Delsarte–Yudin bounds for 40 particles on the sphere S² with the harmonic contact repulsion max(0, 1 − r/1.4)²

N = 40 classical particles lie on the unit sphere in ℝ³, and r is the chord between two. The energy E sums max(0, 1 − r/1.4)² over all 780 pairs, and E₀ is its minimum. Particles may coincide.

Bounds are rounded outwards (lower ones down, upper ones up). Gaps and the slack on the trial come from the printed bounds.

Write max(0, 1 − r/1.4)² as f(t), with t = x·y = 1 − r²/2. The zonal polynomials of S² are P₁ = t, P₂ = (3t² − 1)/2, P₃ = (5t³ − 3t)/2, P₄ = (35t⁴ − 30t² + 3)/8, P₅ = (63t⁵ − 70t³ + 15t)/8, … By the addition theorem, each structure factor S_k = 1 + (1/20) Σ_pairs P_k(t) is a sum of squares. For h = Σ c_k P_k,
E = 800 c₀ − 20 h(1) + Σ_pairs (f − h) + 20 Σ_(k≥1) c_k S_k,
so E₀ ≥ 800 c₀ − 20 h(1) if h ≤ f and c₁, c₂, … ≥ 0. Numerically f = 0.0817 + 0.197 P₁ + 0.210 P₂ + 0.149 P₃ + 0.0793 P₄ + 0.0427 P₅ + 0.0331 P₆ + 0.0286 P₇ + 0.0208 P₈ + … No coefficient with 1 ≤ k ≤ 20 is below −10⁻⁵.

Linear programs find h, and interval arithmetic proves h ≤ f. The dual optimum (uncertified) gives a particle w partners at each contact point t, and its first negative S_k shows the least degree worth trying next. Up to degree 1 nothing beats h = 0 noticeably.
degree | t (w) with w ≥ 0.01 | f(t) | lower bound | next S_k ≤ −0.002 (k ≤ 30) | seconds
2 | −1 (9.7), 0.298 (29.3) | 0, 0.024 | 13.8 | S₃ = −20 | 0.04
3 | −0.59 (19.4), 0.534 (19.6) | 0, 0.096 | 37.7 | S₄ = −13 | 0.06
4 | −1 (4.1), −0.357 (17.5), 0.113 (3.8), 0.661 (13.6) | 0, 0, 0.002, 0.17 | 46.18 | S₅ = −12 | 0.05
5 | −0.96 (2.9), −0.598 (11.4), 0.1 (15.1), 0.751 (9.5) | 0, 0, 0.002, 0.246 | 47.42 | S₆ = −2.5 | 0.07
7 | −0.868 (6.6), −0.372 (12.4), 0.279 (12.6), 0.794 (7.4) | 0, 0, 0.02, 0.293 | 48.346 | S₈ = −7.3 | 0.07
9 | −1 (1.2), −0.791 (6.7), −0.365 (9.8), 0.131 (9.4), 0.536 (6.8), 0.834 (5.1) | 0, 0, 0, 0.003, 0.097, 0.346 | 48.806 | S₁₁ = −5.3 | 0.09
12 | −0.957 (2.4), −0.734 (6.5), −0.333 (9.1), 0.122 (8.6), 0.512 (7.1), 0.829 (5.3) | 0, 0, 0, 0.003, 0.087, 0.339 | 48.836 | S₁₄ = −1.3 | 0.07
30 | −0.961 (2.2), …, 0.427 (2.7), 0.593 (4.1), 0.753 (0.45), 0.839 (4.5) | 0, …, 0.055, 0.126, 0.248, 0.354 | 48.9002 | – | 0.1

The best of 300 descents has, numerically, the point group D2, 10 kinds of site and the Delaunay coordinations 5 (×12), 6 (×28), with t from −0.984 to 0.876. Its S_k start 0, 4.0×10⁻⁵, 6×10⁻⁸, 0.00034, 0.0017, 0.018, 0.0047, 0.024. Its verified energy gives 48.9002 ≤ E₀ ≤ 48.9970. Random positions average 63.70, so the correlation energy (the amount that the upper bound saves) is 14.70. Relative to the correlation energy, the gap is 239% at degree 2, 77% at 3, 19% at 4, 11% at 5, 4.4% at 7, 1.3% at 9, 1.1% at 12 and 0.66% at 30.

A short certificate is exactly
h = 0.079149 + 0.19024 P₁ + 0.19992 P₂ + 0.13489 P₃ + 0.06304 P₄ + 0.02552 P₅ + 0.01573 P₆ + 0.01116 P₇ + 0.00422 P₈ + 0.00043 P₁₁,
with h ≤ f proved on 33 subintervals. It has h(1) = 0.724299 against f(1) = 1, so E₀ ≥ 48.833. Its slack on the trial is 0.164. From unrounded values, the S_k supply 9.3% of that, including S₆ (3.4%) and S₁₁ (3.1%). The table shares out the rest, assigning the trial's pairs to the nearest local minimum of f − h.
t | P₁, P₂, P₃, P₄, P₅, P₆, P₇, P₈, P₁₁ | f | h | pairs | share of slack
−0.957 | −0.957, 0.874, −0.756, 0.61, −0.447, 0.275, −0.106, −0.05, 0.364 | 0 | −7×10⁻⁸ | 60 | 1.8%
−0.736 | −0.736, 0.313, 0.107, −0.373, 0.408, −0.24, −0.022, 0.24, −0.028 | 0 | −0.000009 | 112 | 3.8%
−0.332 | −0.332, −0.335, 0.407, 0.015, −0.334, 0.191, 0.169, −0.272, −0.166 | 0 | −0.000007 | 190 | 20.3%
0.122 | 0.122, −0.478, −0.178, 0.32, 0.213, −0.219, −0.232, 0.139, −0.233 | 0.002859 | 0.002855 | 170 | 23.6%
0.512 | 0.512, −0.107, −0.432, −0.307, 0.063, 0.315, 0.246, −0.04, 0.024 | 0.086635 | 0.086632 | 132 | 12.5%
0.829 | 0.829, 0.531, 0.181, −0.136, −0.347, −0.415, −0.341, −0.167, 0.304 | 0.339050 | 0.339050 | 116 | 28.7%

The same h gives E₀ ≥ 0.0395745N² − 0.3621495N for every N.
N | lower | upper
38 | 43.383 | 43.542
39 | 46.068 | 46.233
40 | 48.833 | 48.9970
41 | 51.676 | 51.853
42 | 54.599 | 54.785